The electric field gradient at N in isodiazene from density matrices under an energy cap

Isodiazene, H₂NN, is planar (yz), with N–N′ in that order along the twofold axis z. It has N–H = 1.06 Å, N–N′ = 1.21 Å and ∠HNN′ = 125°. Ĥ is the Coulomb Hamiltonian of 8 electrons (8 more are frozen) in 8 orbitals: 1b₂² 5a₁² 1b₁² 2b₂² of Hartree–Fock (RHF) in cc-pVDZ, and the 4 virtual combinations closest to the STO-3G space. Its rounded integrals define a finite-basis problem, not the continuum one. Energies are in mEh, with totals counted from E(RHF) = −109.974 Eh. The Fock levels are 1b₂ −730 (56% on N), 5a₁ −573 (83% on N′), 1b₁ −537 (75% on N), 2b₂ −346 (82% on N′), 2b₁ 255 (75% on N′), 6a₁ 460 (61% on H), 3b₂ 574 (52% on H) and 7a₁ 903 (52% on N′). Percentages are uncertified weights of orbitals on sets of like atoms and, below, of vectors in excitations i → a of the RHF determinant (only the largest are listed).

ψ is the lowest of 480 ¹A₁ states (in C₂v), and A is the electric field gradient at N, Σq(3x² − r²)/r⁵ over all other charges q, about that nucleus (in a.u.). Operators are projected on these states. Enclose ⟨A⟩ in ψ by semidefinite programs over the 337 elements of the one- and two-electron density matrices, given the electron number N, the spin S and an upper bound U on the energy. Bounds are rounded outwards. Widths are taken from the printed bounds; other table entries, intermediate steps and diagnostics use unrounded values.

The one-electron matrix of A has the rounded eigenvalues −2.43, −0.04, 0.03, 0.06 (×2), 0.09, 1.59, 1.78, and the nuclei and frozen electrons add 0.47. Filling the unrounded ones from either end with 4 pairs gives A₋ = −4.3 ≤ A ≤ A₊ = 7.6. Shell by shell, RHF gives 0.465 (nuclei and frozen electrons) + 2×0.639 (1b₂) + 2×0.285 (5a₁) − 2×1.481 (1b₁) + 2×0.096 (2b₂) ≈ −0.46. Every state has ⟨O†O⟩ ≥ 0 for O ~ aa (D), a†a† (Q) and a†a (G), and ⟨O†O + OO†⟩ ≥ 0 for aaa (T1) and a†aa (T2). For O ~ a†a that keep its spin and spatial symmetry, the eigenstate ψ also obeys 7 Brillouin equations ⟨[Ĥ, O]⟩ = 0 (B) and, being the lowest, stability, ⟨[O†, [Ĥ, O]]⟩ ≥ 0 (St). So ⟨A⟩ lies between the extremes of A over all density matrices that pass these tests and have ⟨Ĥ⟩ ≤ U; no gap is needed. With U = −71.88, from full CI, verified dual solutions give these intervals, whose widths are in units of 0.329, the distance from RHF's −0.456 to the uncertified true −0.127:
conditions | largest block | seconds | energy ≥ | ⟨A⟩ | width
D and occupations ≤ 2 | 15 | 0.53 | −3189 | [−4.3, 7.5] | 36
DQ | 15 | 0.53 | −760 | [−3.0, 4.2] | 22
DQG | 22 | 1.2 | −87 | [−0.9, 0.6] | 4.6
DQG + B | 22 | 1.2 | −87 | [−0.42, 0.16] | 1.8
DQG + T1 + T2 | 144 | 29 | −72.29 | [−0.25, −0.01] | 0.73
DQG + T1 + T2 + B | 144 | 26 | −72.29 | [−0.169, −0.082] | 0.26

B removes 61% of the DQG width. It cannot raise the energy bound, since the relaxed set is closed under orbital rotations. T1 and T2 take the distance from that bound to U from 15.12 to 0.41, for which a square-root law predicts a width of 1.5×√(0.41/15.12) ≈ 0.25; it is 0.24. Keeping occupations between 0 and 2, DQG + B gives [−0.54, 0.25] without D, [−0.64, 0.26] without Q and [−2.7, 3.9] without G.

On states of this N and S, with the squares O†O sorted by O's spin, the DQG certificates read, with rounded multipliers, A + 0.9 ⪰ 0.0229(U − Ĥ) + squares, whose mean in ψ includes 46% from singlet G, 28% from triplet G and 8.9% from singlet D; and 0.6 − A ⪰ 0.0229(U − Ĥ) + squares, whose mean in ψ includes 63% from singlet G, 21% from triplet G and 7.6% from singlet D. DQG's extreme one-electron density matrices (uncertified) differ most in:
element | of A | at the minimum | in ψ | at the maximum
1b₁–2b₁ | 1.2 | −0.089 | 0.103 | 0.282
1b₂–3b₂ | 0.79 | −0.060 | 0.022 | 0.110
5a₁–7a₁ | 0.49 | −0.033 | 0.036 | 0.105
2b₂–3b₂ | 0.17 | −0.058 | −0.077 | −0.133
The minimum has |⟨[Ĥ, O]⟩| = 190 for the rotation of 1b₁ into 2b₁, and a violated doublet T2 condition, led by a†(6a₁) a(6a₁) a(1b₂). The maximum has |⟨[Ĥ, O]⟩| = 200 for the rotation of 1b₁ into 2b₁, and a violated doublet T2 condition, led by a†(2b₂) a(1b₂) a(3b₂).

Looser caps give these intervals, beside the extremes over genuine states under the same cap:
cap U | all ¹A₁ states (uncertified) | DQG | DQG + B | DQG + B + St
none | – | [−4.3, 7.6] | [−4.2, 7.4] | [−3.9, 6.1]
0 (RHF) | [−1.6, 1.4] | [−1.8, 1.6] | [−1.1, 0.7] | [−1.1, 0.7]
−68.1 (CISD) | [−0.48, 0.22] | [−0.9, 0.7] | [−0.46, 0.20] | [−0.46, 0.20]
−71.88 (full CI) | [−0.142, −0.112] | [−0.9, 0.6] | [−0.42, 0.16] | [−0.42, 0.16]

Under the RHF cap, DQG + B gives a narrower interval than perfect knowledge of which density matrices belong to states would. With no cap, B and St leave 84% of DQG's interval, and B alone 97%. The RHF value, −0.4557, is first excluded by DQG + B, and DQG + T1 + T2 + B proves that correlation in this space raises ⟨A⟩ by 0.286 to 0.374 a.u. ⟨A⟩ is negative, as DQG + T1 + T2 is the first to prove.